Sturmian bounds for H₆⁵⁺ as a piece of the body-centred cubic lattice

Nuclei 1–6, each of charge 1, are fixed at (0,0,1), (1,1,0), (1,1,2), (2,2,1), (2,2,3) and (3,3,2), in units of 1.5/√3. An electron in ℝ³, at distances r₁, …, r₆ from them, has H = −½Δ − 1/r₁ − … − 1/r₆ in atomic units. We enclose its ground energy E.

Bounds are rounded outwards (lower ones down, upper ones up), and the ratios Mv/v up for E's lower bound and down for its upper one. Gaps and percentages of −E come from the printed bounds.

The point group C₂h makes the sites within {1,6}, {2,5} and {3,4} equivalent. The table gives the distances Rᵢⱼ, the potential of the other charges Zⱼ, and ⟨H⟩ (rounded up) in each nucleus's own 1s orbital. Distances, overlaps and matrices are shown rounded, but used unrounded.
site | to 1 | to 2 | to 3 | to 4 | to 5 | to 6 | Σ Zⱼ/Rᵢⱼ | 1s energy
1 | 0 | 1.5 | 1.5 | 2.45 | 3 | 3.77 | 2.34 | −2.65
2 | 1.5 | 0 | 1.73 | 1.5 | 2.87 | 3 | 2.59 | −2.86
3 | 1.5 | 1.73 | 0 | 1.5 | 1.5 | 2.45 | 2.99 | −3.17
Site 3 gives E ≤ −3.17, and merging all 6 units of charge gives E ≥ −18.

In the inner product of −½Δ + k²/2, k/rᵢ = Σₙ Pᵢₙ/n, where Pᵢₙ projects on the n² Sturmians of shell n about site i (hydrogen orbitals, all with exponent k). So H ≥ −k²/2 exactly when K = Σ ZᵢPᵢₙ/n is at most k (Birman–Schwinger). Past shell N, replacing 1/n by 1/(N+1) raises K and gives a lower bound on E, while replacing it by 0 gives an upper bound. As Σₙ Pᵢₙ = 1, either leaves a finite matrix.

For N = 1, K ≤ 3 + ½Σ ZᵢPᵢ₁, and that sum's nonzero eigenvalues are those of Mᵢⱼ = S(Rᵢⱼ)Zⱼ, with the overlap S(R) = (1+kR)e^(−kR). For a positive v, the top one lies between the least and greatest (Mv)ᵢ/vᵢ (Collatz–Wielandt). At k = 3.6, S(1.5) = 0.029, S(1.73) = 0.014, S(2.45) = 0.0015 and the rest are under 0.0005. Here are M, with its columns summed over equivalent sites, and a v:
M | 1,6 | 2,5 | 3,4 | v | Mv/v
1 | 1.000 | 0.029 | 0.030 | 1 | 1.060
2 | 0.029 | 1.000 | 0.043 | 1 | 1.073
3 | 0.030 | 0.043 | 1.029 | 1 | 1.103
So K ≤ 3 + 1.103/2 ≤ 3.6, and E ≥ −6.48.
For the upper bound, K ≥ Σ ZᵢPᵢ₁. At k = 1.78, S(1.5) = 0.254, S(1.73) = 0.187, S(2.45) = 0.068, S(2.87) = 0.037, S(3) = 0.030 and S(3.77) = 0.0093. Here are M, with its columns summed over equivalent sites, and a v:
M | 1,6 | 2,5 | 3,4 | v | Mv/v
1 | 1.009 | 0.285 | 0.323 | 3 | 1.926
2 | 0.285 | 1.037 | 0.441 | 4 | 1.801
3 | 0.323 | 0.441 | 1.254 | 5 | 1.800
So K reaches 1.800 ≥ 1.78, and E ≤ −1.5842.

More shells, with k tuned, give these bounds in interval arithmetic. Only functions invariant under C₂h are needed, as the ground state is positive.
N | functions | tail 6/(N+1) | lower | upper | gap/(−E) | time
1 | 3 | 3 | −6.28 | −1.62 | 127% | 30 ms
2 | 12 | 2 | −4.19 | −2.51 | 46% | 20 ms
3 | 30 | 3/2 | −3.80 | −3.17 | 17% | 20 ms
4 | 60 | 6/5 | −3.71 | −3.51 | 5.5% | 20 ms
6 | 168 | 6/7 | −3.681 | −3.648 | 0.90% | 40 ms
8 | 360 | 2/3 | −3.675 | −3.661 | 0.38% | 90 ms
12 | 1092 | 6/13 | −3.6716 | −3.6672 | 0.12% | 1.1 s
14 | 1680 | 2/5 | −3.6711 | −3.6682 | 0.079% | 2.4 s
From N = 8 to 14 the gap falls like N^−2.8. The upper bound passes site 3's −3.17 by N = 4. An uncertified Ritz calculation in 294 Gaussians gives −3.6700.

A cut only misprices the weight beyond it. Here, uncertified, are the N = 14 trial state's weights ⟨Pᵢₙ⟩ in percent, the Gaussians' ⟨1/rᵢ⟩ = −∂E/∂Zᵢ, and the same derivative of the N = 2 lower bound.
site | n=1 | 2 | 3 | 4 | 5 | n>5 | ⟨1/rᵢ⟩ | at N=2
1 | 5.1 | 15.9 | 29.8 | 27.7 | 13.3 | 8.2 | 0.566 | 0.912
2 | 11.6 | 25.8 | 33.6 | 20.1 | 5.5 | 3.4 | 0.710 | 1.02
3 | 31.3 | 37.3 | 23.4 | 5.5 | 1.0 | 1.5 | 1.00 | 1.26
So ⟨−½Δ⟩ ≈ −3.670 + 2×0.566 + 2×0.710 + 2×1.00 ≈ 0.88. Cutting only some sites from 8 shells to 2 drops the lower bound from −3.675 to −3.890 for {1,6} (5.9% of −E), −3.796 for {2,5} (3.3%) and −3.714 for {3,4} (1.1%).

Taking one nucleus away, with the others fixed, releases its repulsion less the rise in E:
removed | N | new E | repulsion lost | net energy released
1 | 10 | [−3.1778, −3.1722] | [2.3398, 2.3399] | [1.8409, 1.8495]
2 | 10 | [−3.0745, −3.0681] | [2.5921, 2.5922] | [1.9891, 1.9985]
3 | 10 | [−2.8583, −2.8508] | [2.9855, 2.9856] | [2.165, 2.176]
Losing nucleus 3 provably releases most among these.